Sharing out the kinetic energy in LiH₅⁷⁺ as a piece of the face-centred cubic lattice

Nuclei 1–6, of charges 1, 1, 1, 3, 1, 1, are fixed at (0,0,1), (0,1,0), (0,2,1), (1,1,1), (1,2,2) and (2,2,1), in units of 1.5/√2. An electron in ℝ³, at distances r₁, …, r₆ from them, has H = −½Δ − 1/r₁ − 1/r₂ − 1/r₃ − 3/r₄ − 1/r₅ − 1/r₆ in atomic units. How well do fragments of fewer than 6 nuclei bound its ground energy E from below?

Bounds are rounded outwards (lower ones down, upper ones up). Gaps, and the percentages of them closed, come from the printed bounds.

The point group C₂ makes the sites within {1,6} and {2,5} equivalent. The distances are
site | to 1 | to 2 | to 3 | to 4 | to 5 | to 6
1 | 0 | 1.5 | 2.12 | 1.5 | 2.60 | 3
2 | 1.5 | 0 | 1.5 | 1.5 | 2.60 | 2.60
3 | 2.12 | 1.5 | 0 | 1.5 | 1.5 | 2.12
4 | 1.5 | 1.5 | 1.5 | 0 | 1.5 | 1.5

If H is an average of Hamiltonians with charges on fewer sites, E is at least the average of their ground energies, since H's ground state is a trial state for each of these fragments. If each fragment's weight is shared among its images under C₂, it's enough to match the total charges 2 on {1,6}, 2 on {2,5}, 1 on {3} and 3 on {4}. Single atoms do best with charge 8 each and the weights 1/4, 1/4, 1/8 and 3/8, which gives E ≥ −32. For more sites, a search with linear programs picks weights, and charges in steps of 0.5. Beyond pairs it skips some sets of sites, favouring the most spread out. Pairs are certified in spheroidal coordinates, larger fragments by Birman–Schwinger.

With nearest-neighbour pairs:
−½Δ − 4/r₁ − 4/r₂ (sites 1.5 apart) ≥ −10.86, weight 1/4
−½Δ − 4/r₁ − 4/r₄ (sites 1.5 apart) ≥ −10.86, weight 1/4
−½Δ − 4/r₂ − 4/r₄ (sites 1.5 apart) ≥ −10.86, weight 1/4
−½Δ − 4/r₃ − 4/r₄ (sites 1.5 apart) ≥ −10.86, weight 1/4
The charges add up: (1/4)(4) + (1/4)(4) = 2 on {1,6}; (1/4)(4) + (1/4)(4) = 2 on {2,5}; (1/4)(4) = 1 on {3}; (1/4)(4) + (1/4)(4) + (1/4)(4) = 3 on {4}. So E ≥ −(1/4)(10.86) − (1/4)(10.86) − (1/4)(10.86) − (1/4)(10.86) ≥ −10.86.

With all pairs:
−½Δ − 4/r₁ − 4/r₆ (sites 3 apart) ≥ −9.34, weight 1/4
−½Δ − 4/r₂ − 4/r₄ (sites 1.5 apart) ≥ −10.86, weight 1/2
−½Δ − 4/r₃ − 4/r₄ (sites 1.5 apart) ≥ −10.86, weight 1/4
The charges add up: (1/4)(8) = 2 on {1,6}; (1/2)(4) = 2 on {2,5}; (1/4)(4) = 1 on {3}; (1/2)(4) + (1/4)(4) = 3 on {4}. So E ≥ −(1/4)(9.34) − (1/2)(10.86) − (1/4)(10.86) ≥ −10.48.

With triples:
−½Δ − 2.5/r₁ − 2.5/r₄ − 2.5/r₆ (sites 1.5, 3, 1.5 apart) ≥ −6.59, weight 2/5
−½Δ − 2.5/r₂ − 2.5/r₄ − 2.5/r₅ (sites 1.5, 2.60, 1.5 apart) ≥ −6.66, weight 1/10
−½Δ − 3/r₂ − 3/r₄ − 3/r₅ ≥ −8.67, weight 1/4
−½Δ − 4/r₃ − 4/r₄ (sites 1.5 apart) ≥ −10.86, weight 1/4
The charges add up: (2/5)(5) = 2 on {1,6}; (1/10)(5) + (1/4)(6) = 2 on {2,5}; (1/4)(4) = 1 on {3}; (2/5)(2.5) + (1/10)(2.5) + (1/4)(3) + (1/4)(4) = 3 on {4}. So E ≥ −(2/5)(6.59) − (1/10)(6.66) − (1/4)(8.67) − (1/4)(10.86) ≥ −8.19.

With quadruples:
−½Δ − 1/r₁ − 2/r₂ − 3/r₄ − 2/r₅ (sites 1.5, 1.5, 2.60, 1.5, 2.60, 1.5 apart) ≥ −7.93, weight 1/2
−½Δ − 1.5/r₁ − 2/r₃ − 3/r₄ − 1.5/r₆ (sites 2.12, 1.5, 3, 1.5, 2.12, 1.5 apart) ≥ −7.89, weight 1/2
The charges add up: (1/2)(1) + (1/2)(3) = 2 on {1,6}; (1/2)(4) = 2 on {2,5}; (1/2)(2) = 1 on {3}; (1/2)(3) + (1/2)(3) = 3 on {4}. So E ≥ −(1/2)(7.93) − (1/2)(7.89) ≥ −7.91.

All 6 nuclei together, with 10 Sturmian shells each, give −7.92 ≤ E ≤ −7.77 in 1.5 s. Gaps are measured from −7.77.
fragments | site sets tried | lower | gap/(−E) | previous gap closed | added time
atoms | 4 | −32 | 312% | – | –
nearest-neighbour pairs | 5 | −10.86 | 40% | 87% | 70 ms
all pairs | 9 | −10.48 | 35% | 12% | 0.2 s
triples | 8 | −8.19 | 5.4% | 85% | 20 s
quadruples | 6 | −7.91 | 1.8% | 67% | 23 s
About 29% of the last gap is slack in the fragments' own floors, judging by uncertified energies.

By weight, the chosen pairs are 1.88 apart, against 1.90 over all 15 pairs. Searching again without one pair and its equivalents takes −10.48 to −10.63 for {3,4}, −10.54 for {1,6} and −10.54 for {2,4}. The pair bound lets each fragment choose its own state, with these uncertified moments:
state | ⟨−½Δ⟩ | ⟨1/r⟩ at 1,6 | ⟨1/r⟩ at 2,5 | ⟨1/r⟩ at 3 | ⟨1/r⟩ at 4
{1,6}, charges 4, 4 | 7.99 | 2.17 | – | – | –
{2,4}, charges 4, 4 | 7.34 | – | 2.27 | – | 2.27
{3,4}, charges 4, 4 | 7.34 | – | – | 2.27 | 2.27
all 6 | 4.4 | 0.668 | 0.679 | 0.689 | 2.97
On average they pay 7.50 of kinetic energy for 18.0 of attraction, where the real state pays 4.4 for 12.2.

The nuclei repel by at least 15.09, so the −10.86 from nearest-neighbour pairs, unlike the atoms' bound, puts this geometry above −4.5, the energy of Li²⁺ and 5 distant bare nuclei.